Is there a gap in a qubit chain with the moves 0011 ↔ 0101 and 0111 ↔ 1110?

Each site of an infinite chain has the states |0⟩, |1⟩, and H = Σhᵢ, where hᵢ acts on 4 consecutive sites as P₁ + P₂, with orthogonal projectors on
P₁: |0011⟩ − 2|0101⟩
P₂: |0111⟩ − |1110⟩
Bound Δ, the infimum of the positive spectrum over all finite defects and domain walls between zero-energy states.

Lower bounds on the levels εₘ are rounded down.

The moves conserve the count N(1). Up to period 3, the repeating patterns on which no term acts are 0, 1, 001 and 011.

On 5 sites, h₁+h₂ splits the strings on which it acts into connected classes:
00011 00101 (and 4 more with this spectrum): [[1,−2], [−2,4]]/5, eigenvalues 0, 1
00111 01011 01110 11100: [[7,−4,−5,0], [−4,8,0,0], [−5,0,10,−5], [0,0,−5,5]]/10, characteristic polynomial x(x − 1)(20x² − 40x + 13), eigenvalues 0, (10 − √35)/10, 1, (10 + √35)/10

On 7 sites, h₁+h₂+h₃+h₄ has these lowest classes:
0000111 0001011 0001110 0010110 0011100 0101100 0111000 1110000: [[7,−4,−5,0,0,0,0,0], [−4,8,0,0,0,0,0,0], [−5,0,12,−4,−5,0,0,0], [0,0,−4,8,0,0,0,0], [0,0,−5,0,12,−4,−5,0], [0,0,0,0,−4,8,0,0], [0,0,0,0,−5,0,10,−5], [0,0,0,0,0,0,−5,5]]/10, characteristic polynomial x(x − 1)(2000x⁶ − 12000x⁵ + 27500x⁴ − 30400x³ + 16795x² − 4280x + 368), eigenvalues 0, 0.167, 0.483, 0.658, 1, …
0001101 0010011 0010101 (and 2 more with this spectrum): [[1,0,−2], [0,1,−2], [−2,−2,8]]/5, eigenvalues 0, 1/5, 9/5
the 15 strings connected to 0001111: eigenvalues 0, 0.0476, 0.0848, 0.140, 0.287, …
1001111 1010111 1011101 1011110 1111001 1111010: [[7,−4,−5,0,0,0], [−4,13,0,−5,0,0], [−5,0,10,0,−5,0], [0,−5,0,10,0,−5], [0,0,−5,0,5,0], [0,0,0,−5,0,5]]/10, characteristic polynomial x(2x − 1)(x − 1)(2x − 3)(4x² − 8x + 1), eigenvalues 0, (2 − √3)/2, 1/2, 1, 3/2, …

Lower bounds. Let εₘ be the least nonzero level of m consecutive terms with open ends. Terms more than 3 apart commute, so their products are ≥ 0, and ‖h‖ ≤ 1. Squaring the block and adding its translates, as Knabe did, then gives Δ ≥ (mεₘ − 3²)/(m − 3), which no length below makes positive. A semidefinite program also looks for a γ for which H² − γH splits into positive m-term pieces and positive distant products, so Δ ≥ γ.
m | largest matrix | εₘ ≥ | in the class of | unknowns in the program | γ | seconds
4 | 15 | 0.0475 | 0001111 | 48 | fails (≈ −0.60) | 0.06
5 | 28 | 0.0167 | 00011111 | 213 | fails (≈ −0.39) | 0.1
6 | 54 | 0.0114 | 000011111 | – | not run | 0.06
7 | 111 | 0.000240 | 0000111111 | – | not run | 0.1
8 | 203 | 0.000240 | 10000111111 | – | not run | 0.2

Upper bounds. H maps a finite defect in such patterns only to other shapes and positions of it, and any positive level among these is at least Δ (z is the Bloch phase per step, tried at ±1). A search of hundreds of defects for low levels gave these examples:
- …000 11 000… and …000 101 000… form a closed class, which stays in place. On it 5H = [[1,−2], [−2,4]]. Here there is 1 zero mode, and the next level is 1.
- …000 1101 000…, …000 10101 000… and …000 10011 000… form a closed class, which stays in place. On it 5H = [[1,−2,0], [−2,8,−2], [0,−2,1]]. Here there is 1 zero mode, and the next level is 1/5.
- …111 0 111… only hops, in steps of 3. On it 2H = 2 − z − z⁻¹. Its rank is 0 at z = 1 but 1 at z = −1. So a band rises continuously from zero, as about 4.5 times the squared change in wave number.

Hence Δ = 0, and no block of any length could give a positive bound.